Three spin-½ fermions on a ring with a barrier

Three spin-½ fermions (ħ = m = 1) move in the continuum on a ring of circumference 8, with −4 ≤ x ≤ 4, in the potential v(x) = χ[−0.5, 0.5], where χ is 1 on its interval and 0 elsewhere. They have the Rydberg-dressed repulsion w(r) = 1/[1 + (r/2)⁶] along the chord r = (8/π)|sin(πΔx/8)|. E is the lowest doublet without flux. What does a flux Φ of half a quantum do?

Bounds, including those on w and one-particle levels, are rounded outwards (lower ones down, upper ones up). Tabulated gaps come from the printed numbers.

The lowest one-particle levels are:
Φ | orbital | free wavenumber | energy to first order in v | certified at least
0 | 1 | 0 | 0 + 0.125 | 0.056
0 | 2, 3 | ±(1/4)π | 0.308 + 0.125 ± 0.113 | 0.319, 0.516
0 | 4, 5 | ±(1/2)π | 1.234 + 0.125 ± 0.080 | 1.273, 1.467
½ | 1, 2 | ±(1/8)π | 0.077 + 0.125 ± 0.122 | 0.079, 0.228
½ | 3, 4 | ±(3/8)π | 0.694 + 0.125 ± 0.098 | 0.717, 0.926
Dropping w gives E ≥ 2 × 0.056 + 0.319 = 0.431, and w ≥ w(8/π) ≥ 0.190 for each of three pairs raises that to 1.001.

A preliminary trial state gives E ≤ 2.02. Bazley's inequality w ≥ P[P(w + c)⁻¹P]⁻¹P − c holds for any projection P and shift c > 0. If P keeps the orbital products with energy under the cutoff 2.02 + 3c, all others stay at or above 2.02, and a finite matrix gives the bound. Projected singly, the pairs in the orbitals (1,1,2), even or odd under exchange, would trade means for harmonic means:
pair | number | ⟨w⟩ | 1/⟨1/(w + 0.05)⟩ − 0.05
(1,1) even | 1 | 0.693 | 0.511
(1,2) odd | 1.5 | 0.631 − 0.226 ≈ 0.405 | 0.312
(1,2) even | 0.5 | 0.631 + 0.226 ≈ 0.857 | 0.756
First order is about 0.431 + 0.693 + 1.5 × 0.405 + 0.5 × 0.857 ≈ 2.160. The cutoff 2.17 keeps 22 doublets and gives 1.995. The best trial state's main configurations in the first eight orbitals have these uncertified weights.
orbitals | energy | in that matrix's lowest state | in the best trial state
(1,1,2) | 2 × 0.056 + 0.319 = 0.431 | 0.8574 | 0.8788
(1,2,3) | 0.056 + 0.319 + 0.516 = 0.891 | 0.0930 | 0.0813
(2,3,3) | 0.319 + 2 × 0.516 = 1.351 | 0.0215 | 0.0153
(1,1,4) | 2 × 0.056 + 1.273 = 1.385 | 0.0123 | 0.0096
(1,2,5) | 0.056 + 0.319 + 1.467 = 1.842 | 0.0086 | 0.0067
(1,3,4) | 0.056 + 0.516 + 1.273 = 1.845 | 0.0072 | 0.0061
(3,3,4) | 2 × 0.516 + 1.273 = 2.305 | left out | 0.0007
all others | – | under 0.0005 | 0.0015

Rayleigh–Ritz gives upper bounds, and gaps are relative to w's effect, 1.58.
c | cutoff | states | lower | upper | gap | time
0.05 | 2.17 | 22 | 1.995 | 2.022 | 1.7% | 30 ms
0.7 | 4.12 | 57 | 2.0120 | 2.0161 | 0.26% | 30 ms
2 | 8.02 | 166 | 2.01487 | 2.01516 | 0.018% | 50 ms
5 | 17.02 | 560 | 2.015054 | 2.015070 | 0.0010% | 0.16 s
At the fixed cutoff 8.02, c = 0.1 gives 2.01402, c = 1 gives 2.01470, c = 2 gives 2.01487 and c = 2.2 gives only the omitted states' 8.02 − 3 × 2.2 = 1.42. Altogether 2.015054 ≤ E ≤ 2.015070. Even without w, the enclosures of the orbital energies would leave a gap of 6.2×10⁻⁶.

The same method encloses the other states.
state | bound without w | main orbitals and weight | lower | upper | minus E
lowest quartet at Φ = 0 | 0.891 | (1,2,3), 98% | 2.311155 | 2.311173 | [0.296085, 0.296119]
lowest doublet at Φ = ½ | 0.386 | (1,1,2), 89% | 1.978950 | 1.978968 | [−0.036120, −0.036086]
lowest quartet at Φ = ½ | 1.024 | (1,2,3), 98% | 2.437903 | 2.437917 | [0.422833, 0.422863]
The flux lowers the ground state by between 0.036086 and 0.036120. The ground state is a doublet at both fluxes.

Other repulsions give:
w | ground state at Φ = 0 | at Φ = ½ | shift
0.1/[1 + (r/2)⁶] | doublet [0.60339, 0.60340] | doublet [0.55923, 0.55925] | [−0.04417, −0.04414]
0.25/[1 + (r/2)⁶] | doublet [0.85163, 0.85165] | doublet [0.80921, 0.80923] | [−0.04244, −0.04240]
0.5/[1 + (r/2)⁶] | doublet [1.25065, 1.25067] | doublet [1.21103, 1.21105] | [−0.03964, −0.03960]
1.5/[1 + (r/2)⁶] | doublet [2.75339, 2.75342] | doublet [2.71854, 2.71858] | [−0.03488, −0.03481]